A ring of 24 squares around 1/4 of a flux quantum

· A B C D · ·
· E F G H I J
· K L ○ ○ ○ M
N O P Q R S T
U V W X · · ·

A flux f = 1/4 threads the hole ○, and the lettered unit squares are field-free, with Neumann walls. Bound the lowest eigenvalue λ₁ of the continuum magnetic Laplacian.

Bounds, including those on the difference between two levels, are rounded outwards (lower ones down, upper ones up). Gaps and that difference come from the printed bounds.

For an upper bound, let ψ have constant modulus, and let its phase change only across the strips from the hole to the outside: I, M, R and S of length 1; CG, DH, KL and QX of length 2. They add like resistors, to Σ1/length = 6, so λ₁ ≤ (π/2)²/(24×6) ≤ 0.0172.

From below, split ψ into its means on the squares and a remainder, which costs at least π². That gives 1/λ₁ ≤ 1/a + 1/π², where a is the lowest level of the squares' graph Laplacian, with the phase π/2 on PQ and WX. Less 0.00958, that matrix has these Gaussian pivots:

square | neighbours | diagonal | pivot
A | B E | 1.99042 | 1.990
B | A C F | 2.99042 | 2.488
C | B D G | 2.99042 | 2.588
D | C H | 1.99042 | 1.604
E | A F K | 2.99042 | 2.367
F | B E G L | 3.99042 | 2.861
G | C F H | 2.99042 | 1.967
H | D G I | 2.99042 | 1.507
I | H J | 1.99042 | 1.327
J | I M | 1.99042 | 1.237
K | E L O | 2.99042 | 2.377
L | F K P | 2.99042 | 1.671
M | J T | 1.99042 | 1.158
N | O U | 1.99042 | 1.990
O | K N P V | 3.99042 | 2.872
P | L O Q W | 3.99042 | 2.753
Q | P R X | 2.99042 | 2.627
R | Q S | 1.99042 | 1.610
S | R T | 1.99042 | 1.369
T | M S | 1.99042 | 0.387
U | N V | 1.99042 | 1.374
V | O U W | 2.99042 | 1.440
W | P V X | 2.99042 | 1.338
X | Q W | 1.99042 | 0.00017

All 24 are positive, so a > 0.00958 and λ₁ ≥ 0.00957. On Crouzeix–Raviart triangles of diameter h:

h | edges | Liu's bound | linear Ritz | gap/Ritz | time
1 | 160 | 0.0104 | 0.0126 | 17% | 10 ms
1/2 | 608 | 0.01094 | 0.01182 | 7.4% | 30 ms
1/4 | 2368 | 0.01118 | 0.01154 | 3.1% | 80 ms
1/8 | 9344 | 0.01128 | 0.01143 | 1.3% | 0.3 s

Given Liu's bound on a higher level, Lehmann–Goerisch with quartic elements encloses two.

f | graph bound | given | λ₁ | λ₂ | strips' bound
1/12 | 0.00110 | λ₃ ≥ 0.249 | 0.001320 to 0.001321 | 0.1745 to 0.1746 | π²/5184 ≤ 0.00191
1/6 | 0.00438 | λ₃ ≥ 0.271 | 0.005201 to 0.005202 | 0.1532 to 0.1533 | π²/1296 ≤ 0.00762
1/4 | 0.00957 | λ₃ ≥ 0.295 | 0.01135 to 0.01136 | 0.1312 to 0.1313 | π²/576 ≤ 0.0172
1/3 | 0.0159 | λ₃ ≥ 0.315 | 0.01905 to 0.01906 | 0.1115 to 0.1117 | π²/324 ≤ 0.0305
5/12 | 0.0221 | λ₃ ≥ 0.329 | 0.02652 to 0.02653 | 0.09673 to 0.09674 | 25π²/5184 ≤ 0.0476
1/2 | 0.0250 | λ₃ ≥ 0.335 | 0.02998 to 0.02999 | 0.09078 to 0.09079 | π²/144 ≤ 0.0686

At f = 1/2 they avoid crossing by 0.0607 to 0.0609, and the lower quartic state has these probabilities, in percent and uncertified:

  · 5.7 5.3 4.6 3.8   ·   ·
  · 5.8 5.4 4.5 3.3 1.6 0.6
  · 5.9 5.5   ○   ○   ○ 0.1
6.4 6.0 5.4 4.2 2.3 0.8 0.1
6.4 6.1 5.5 4.7   ·   ·   ·